Concavity between exact solutions for a cosh-type well in three-dimensional hyperbolic space

(a) A particle in three-dimensional hyperbolic space of curvature −1 has H = −∇² + V with V = cosh⁴r − 8 cosh²r (ħ²/2m = 1), where r is the distance from a fixed point. E₀ is its lowest energy. Enclose E₀ using nearby potentials whose lowest states are known in closed form.
(b) As in (a), with V = (9/4) cosh⁴r − (51/4) cosh²r.
(c) As in (a), with V = 9 cosh⁴r − 30 cosh²r.

Bounds, including those on roots, are rounded outwards (lower ones down, upper ones up). Gaps and percentages come from the rounded numbers as printed.

(a) The ground state has no node, so work among radial states. Here ∇²ψ = ψ″ + 2ψ′ coth r, with weight sinh²r. Put y = sech²r ∈ (0, 1], so that y′ = −2y tanh r, tanh²r = 1 − y and V = 1/y² − 8/y.

Let λ be the coefficient of 1/y in V, here −8. The lowest level E(λ) is a minimum of linear functions, so it is concave. With φ = e^(−(1/2)cosh²r),
  Hφ = [(λ + 5)/y − 1]φ
  H((1/y)φ) = [(λ + 9)/y² − 13/y + 2]φ
  H((1/y²)φ) = [(λ + 13)/y³ − 33/y² + 12/y]φ
At λ = −4N − 5, H keeps polynomials of degree N in 1/y, times φ. The N + 1 eigenfunctions so found have at most N nodes, so they are the lowest.

N = 0, λ = −5: E = −1.

N = 1, λ = −9: the matrix [[−1, 2], [−4, −13]] has the characteristic polynomial E² + 14E + 21, with lowest root −7 − 2√7, between −12.2916 and −12.2915.

N = 2, λ = −13: the matrix [[−1, 2, 0], [−8, −13, 12], [0, −4, −33]] has the characteristic polynomial E³ + 47E² + 539E + 1005, with lowest root between −30.3122 and −30.3121.

The chord from N = 0 to 1 lies under the curve, so E₀ ≥ (1/4)(−1) + (3/4)(−12.2916) ≥ −9.4687. The chord from N = 2 to 1, continued, lies over it: E₀ ≤ (5/4)(−12.2915) − (1/4)(−30.3122) ≤ −7.7863.

So −9.4687 ≤ E₀ ≤ −7.7863, a gap of 24% of the zero-point energy (7.05). Numerically (uncertified) E₀ ≈ −8.95187. On the same scale the lower bound misses it by 7.3%, and the upper by 17%.

(b) Put y = sech²r ∈ (0, 1], so that y′ = −2y tanh r, tanh²r = 1 − y and V = 9/(4y²) − 51/(4y).

Let λ be the coefficient of 1/y in V, here −51/4. With φ = e^(−(3/4)cosh²r),
  Hφ = [(λ + 33/4)/y − 3/2]φ
  H((1/y)φ) = [(λ + 57/4)/y² − 31/(2y) + 2]φ
  H((1/y²)φ) = [(λ + 81/4)/y³ − 75/(2y²) + 12/y]φ
At λ = −6N − 33/4, H keeps polynomials of degree N in 1/y, times φ.

N = 0, λ = −33/4: E = −3/2.

N = 1, λ = −57/4: the matrix [[−3/2, 2], [−6, −31/2]] has the characteristic polynomial E² + 17E + 141/4, with lowest root −17/2 − √37, between −14.5828 and −14.5827.

N = 2, λ = −81/4: the matrix [[−3/2, 2, 0], [−12, −31/2, 12], [0, −6, −75/2]] has the characteristic polynomial E³ + 109E²/2 + 3027E/4 + 15039/8, with lowest root between −33.6995 and −33.6994.

The chord from N = 0 to 1 lies under the curve, so E₀ ≥ (1/4)(−1.5) + (3/4)(−14.5828) ≥ −11.3121. The chord from N = 2 to 1, continued, lies over it: E₀ ≤ (5/4)(−14.5827) − (1/4)(−33.6995) ≤ −9.8035.

A rough trial state does no better. Take ψ = (1 − y)φ with φ = sech⁵r, so that ψ′/φ = (7y − 5) tanh r. Averaging over the normalized φ², ⟨yⁿ⁺¹⟩/⟨yⁿ⟩ = 2(n + 4)/(2n + 11), so ⟨1/y²⟩ = 21/8, ⟨1/y⟩ = 3/2, ⟨y⟩ = 8/11, ⟨y²⟩ = 80/143 and ⟨y³⟩ = 64/143. Then
  norm = ⟨1 − 2y + y²⟩ = 1 − 16/11 + 80/143 = 15/143
  kinetic = ⟨25 − 95y + 119y² − 49y³⟩ = 25 − 760/11 + 9520/143 − 3136/143 = 79/143
  potential = ⟨9/(4y²) − 69/(4y) + 111/4 − 51y/4⟩ = 189/32 − 207/8 + 111/4 − 102/11 = −525/352
and E₀ ≤ (79/143 − 525/352)/(15/143) = −4297/480 < −8.9520.

So −11.3121 ≤ E₀ ≤ −9.8035, a gap of 21% of the zero-point energy (7.19). Numerically (uncertified) E₀ ≈ −10.87663. On the same scale the lower bound misses it by 6.1%, and the upper bounds −9.8035 and −8.9520 by 15% and 27%.

(c) Put y = sech²r ∈ (0, 1], so that y′ = −2y tanh r, tanh²r = 1 − y and V = 9/y² − 30/y.

Let λ be the coefficient of 1/y in V, here −30. With φ = e^(−(3/2)cosh²r),
  Hφ = [(λ + 21)/y − 3]φ
  H((1/y)φ) = [(λ + 33)/y² − 23/y + 2]φ
  H((1/y²)φ) = [(λ + 45)/y³ − 51/y² + 12/y]φ
At λ = −12N − 21, H keeps polynomials of degree N in 1/y, times φ.

N = 0, λ = −21: E = −3.

N = 1, λ = −33: the matrix [[−3, 2], [−12, −23]] has the characteristic polynomial E² + 26E + 93, with lowest root −13 − 2√19, between −21.7178 and −21.7177.

N = 2, λ = −45: the matrix [[−3, 2, 0], [−24, −23, 12], [0, −12, −51]] has the characteristic polynomial (E + 27)(E² + 50E + 237), with lowest root −25 − 2√97, between −44.6978 and −44.6977.

The chord from N = 0 to 1 lies under the curve, so E₀ ≥ (1/4)(−3) + (3/4)(−21.7178) ≥ −17.0384. The chord from N = 2 to 1, continued, lies over it: E₀ ≤ (5/4)(−21.7177) − (1/4)(−44.6978) ≤ −15.9726.

A trial state does better. Take ψ = (1 − 5y/6)φ with φ = sech⁷r, so that ψ′/φ = (15y/2 − 7) tanh r. Averaging over the normalized φ², ⟨yⁿ⁺¹⟩/⟨yⁿ⟩ = 2(n + 6)/(2n + 15), so ⟨1/y²⟩ = 143/80, ⟨1/y⟩ = 13/10, ⟨y⟩ = 4/5, ⟨y²⟩ = 56/85 and ⟨y³⟩ = 896/1615. Then
  norm = ⟨1 − 5y/3 + 25y²/36⟩ = 1 − 4/3 + 70/153 = 19/153
  kinetic = ⟨49 − 154y + 645y²/4 − 225y³/4⟩ = 49 − 616/5 + 1806/17 − 10080/323 = 1337/1615
  potential = ⟨9/y² − 45/y + 225/4 − 125y/6⟩ = 1287/80 − 117/2 + 225/4 − 50/3 = −679/240
and E₀ ≤ (1337/1615 − 679/240)/(19/153) < −16.1157.

So −17.0384 ≤ E₀ ≤ −16.1157, a gap of 11% of the zero-point energy (8.25). Numerically (uncertified) E₀ ≈ −16.75085. On the same scale the lower bound misses it by 3.5%, and the upper bounds −15.9726 and −16.1157 by 9.4% and 7.7%.